A Delsarte–Yudin test of the axes through an eigenspace embedding of the locally Petersen Hall graph as a ground state of exp(−2r²) on ℝP²⁴

N = 65 undirected axes in ℝ²⁵ act as classical particles. Two at an angle θ have the distance r = sin θ. The energy E sums exp(−2r²) over all 2080 pairs, and E₀ is its minimum. The candidate is the axes through the vertices of the locally Petersen Hall graph, which is distance-regular with intersection array {10, 6, 4; 1, 2, 5}, projected on the eigenspace −3 of its adjacency matrix and normalized.

Bounds are rounded outwards (lower ones down, upper ones up). Unlike other decimals, differences from a bound (also as percentages) use its printed value.

A vertex has 10, 30, 24 others at graph distances 1, 2, 3. The eigenvalue equation for the inner products t_i at distance i reads 10t₁ = −3, 1 + 3t₁ + 6t₂ = −3t₁, 2t₁ + 4t₂ + 4t₃ = −3t₂, so they are −3/10, 2/15, −1/12. Their squares sum to 13/5 over all vertices, which confirms the dimension 65/(13/5) = 25. For axes these inner products are squared.

With t = cos²θ, a pair has f(t) = exp(2t − 2). The zonal polynomials of ℝP²⁴ are P₁ = (25t − 1)/24, P₂ = (261t² − 54t + 1)/208, P₃ = (9889t³ − 4495t² + 435t − 5)/5824, P₄ = (12617t⁴ − 9548t³ + 2046t² − 124t + 1)/4992, P₅ = (216931t⁵ − 238095t⁴ + 85470t³ − 11550t² + 495t − 3)/53248, … Decimals are calculated from unrounded values, and then rounded.
t | partners n | f | P₁ | P₂ | P₃ | P₄ | P₅
1/144 | 24 | 0.13722805 | −119/3456 | 113/36864 | −0.00037648 | 4.6953×10⁻⁵ | −1.7170×10⁻⁶
4/225 | 30 | 0.14023377 | −5/216 | 53/90000 | 0.00023493 | −0.00012223 | 4.8949×10⁻⁵
9/100 | 10 | 0.16202575 | 5/96 | −1343/160000 | 0.00084986 | 5.6072×10⁻⁵ | −7.5831×10⁻⁵
So E/N = ½ Σ n f = 4.560372. The candidate's structure factors S_k = 1 + Σ n P_k are S₁ = 0, S₂ = 64467/64000, S₃ = 1.0065, S₄ = 0.99802, S₅ = 1.0007, so it's a 1-design. Any configuration's S_k are sums of squares, and for h = Σ c_k P_k,
2E/N = 65c₀ − h(1) + Σ n (f − h) + Σ_(k≥1) c_k S_k.
A bound needs h ≤ f and c₁, c₂, … ≥ 0.

Interpolating f at its own 1/144, 1/144, 4/225, 4/225, 9/100, 9/100 gives Newton coefficients 0.13722805, 0.27445611, 0.27644907, 0.18496587, 0.095430673, 0.038973066, and h = 0.14752078 + 0.32366931 P₁ + 0.29640458 P₂ + 0.15640679 P₃ + 0.052531893 P₄ + 0.0095663498 P₅. It proves E₀/N ≥ 4.3013, and misses the candidate by (c₂S₂ + c₃S₃ + c₄S₄ + c₅S₅)/2 ≈ 0.259.

With S₁ = 0 the 64 partners have the mean t = 1/40, so Jensen's inequality suggests a tangent there. At t = 1/40, f = 0.14227407 and f′ = 0.28454814, so the tangent is h = 0.14654229 + 0.27316622 P₁. The slack f − h = (t − 1/40)² f⁽²⁾(ξ)/2 is nonnegative, like every derivative of f. Hence E₀/N ≥ (65c₀ − h(1))/2 ≈ (65 × 0.14654229 − 0.41970851)/2, and
4.55277 ≤ E₀/N ≤ 4.56038.

These bounds differ by 0.00761, which is 4.8% of the 0.160 saved over random positions. Of the slack, 14.5% comes from t = 1/144, 2.9% from t = 4/225 and 82.6% from t = 9/100. The candidate is not a ground state: numerical descent reaches a verified E/N ≤ 4.55347, which is below the candidate's E/N by 0.00690, or 91% of the gap. So 4.55277 ≤ E₀/N ≤ 4.55347.